The hyperfine ground state of an organic radical with 22 nuclei

A spin 1/2, S₁, has H = Σ A S₁·I (model values, MHz) with 6 × ¹⁹F (I = 1/2, A = 6), 2 × ¹⁴N (I = 1, A = 5), 2 × ¹H (I = 1/2, A = 1), 6 × ¹H (I = 1/2, A = −8), 4 × ¹³C (I = 1/2, A = −12) and 2 × ²H (I = 1, A = −24). Bound the lowest energy E₀.

Bounds are rounded outwards (lower ones down, upper ones up), term by term in the sums for δ. Errors come from the printed bounds.

E₀ is at least the sum of the minima of H's parts, and for spins a ≤ b a dot product lies between −a(b+1) and ab. Nucleus by nucleus, E₀ ≥ −6×6×(1/2)×(1/2 + 1) − 2×5×(1/2)×(1 + 1) − 2×1×(1/2)×(1/2 + 1) − 6×8×(1/2)×(1/2) − 4×12×(1/2)×(1/2) − 2×24×(1/2)×1 = −86.5.

Call the groups' total spins S₂ to S₇. A star of bonds has no sign problem, so by Perron–Frobenius the ground state has each at its largest size, K = 6×1/2 = 3 for S₂, 2×1 = 2 for S₃, 2×1/2 = 1 for S₄, 6×1/2 = 3 for S₅, 4×1/2 = 2 for S₆ and 2×1 = 2 for S₇. Lieb–Mattis gives its total spin, S = |3 + 2 + 1 − 3 − 2 − 2 − 1/2| = 3/2. The collinear state gives E₀ ≤ −(1/2)×(6×3 + 5×2 + 1×1 + 8×3 + 12×2 + 24×2) = −62.5, and group by group E₀ ≥ −6×(1/2)×(3 + 1) − 5×(1/2)×(2 + 1) − 1×(1/2)×(1 + 1) − 8×(1/2)×3 − 12×(1/2)×2 − 24×(1/2)×2 = −68.5.

Slice the couplings into nested layers, each with one coupling to a sum of spins S(…):
  S₁·S₂ ≥ −1×(1/2)×(3 + 1) = −2
  4 S₁·S(2,3) ≥ −4×(1/2)×(5 + 1) = −12
  S₁·S(2,3,4) ≥ −1×(1/2)×(6 + 1) = −3.5
  −8 S₁·S₅ ≥ −8×(1/2)×3 = −12
  −12 S₁·S₆ ≥ −12×(1/2)×2 = −12
  −24 S₁·S₇ ≥ −24×(1/2)×2 = −24
So E₀ ≥ −65.5.

The negative couplings give at least −48, and the positive ones can be treated better. For spin 1/2 and A > 0 the ground state has every group up and the central spin down, mixed with single flip-flops. Its energy is −ΣAK/2 − δ, where the secular equation reads δ = Σ A²K/(2ΣAK + 2δ − A). Here 2ΣAK = 58 and A²K = 6²×3 = 108, 5²×2 = 50, 1²×1 = 1. The right side falls with δ, so upper and lower bounds alternate, starting from half the largest A:
  δ ≤ 3 gives δ ≥ 108/58 + 50/59 + 1/63 ≥ 1.862 + 0.847 + 0.015 = 2.724
  δ ≥ 2.724 gives δ ≤ 108/57.448 + 50/58.448 + 1/62.448 ≤ 1.88 + 0.856 + 0.017 = 2.753
  δ ≤ 2.753 gives δ ≥ 108/57.506 + 50/58.506 + 1/62.506 ≥ 1.878 + 0.8546 + 0.0159 = 2.7485
  δ ≥ 2.7485 gives δ ≤ 108/57.497 + 50/58.497 + 1/62.497 ≤ 1.8784 + 0.8548 + 0.0161 = 2.7493
So E₀ ≥ −48 − (58/4 + 2.7493) = −65.2493.

From above, couple spins of sizes a and b to c (a ⊗ b → c), step by step. In a coupled state Sᵢ acts as gᵢS(X) (projection theorem), with g = 1 at first. Joining X to Y adds the energy G times the product S(X)·S(Y), where G = Σ A gᵢgⱼ over the bonds between them:
  Align S(1,5,6,7) to 15/2: g = 1/15 for spin 1/2, 4/15 for spin 2 and 2/5 for spin 3, inner bonds −8×1.5 − 12×1 − 24×1 = −48.
  Align S(2,3,4) to 6: g = 1/6 for spin 1, 1/3 for spin 2 and 1/2 for spin 3.
  S(1,5,6,7) with S(2,3,4), 15/2 ⊗ 6 → 3/2: product (3.75 − 63.75 − 42)/2 = −51, G = 6×(1/15)×(1/2) + 5×(1/15)×(1/3) + 1×(1/15)×(1/6) = 29/90, energy −493/30.
So E₀ ≤ −48 − 493/30 = −1933/30, with S = 3/2.

Diagonalizing 3436 states certifies −64.650 ≤ E₀ ≤ −64.649 MHz. Measured from the upper end, and relative to the 2.149 that it gains below the collinear state, the errors are 1017% for nuclei, 179% for groups, 40% for layers, 28% for δ and 10% for the coupled state. At total Sᶻ = 3/2, ⟨Sᶻ⟩ ≈ 0.317 for S₁, −1.792 for S₂, −1.196 for S₃, −0.600 for S₄, 2.097 for S₅, 1.359 for S₆ and 1.316 for S₇, which add up to it apart from rounding.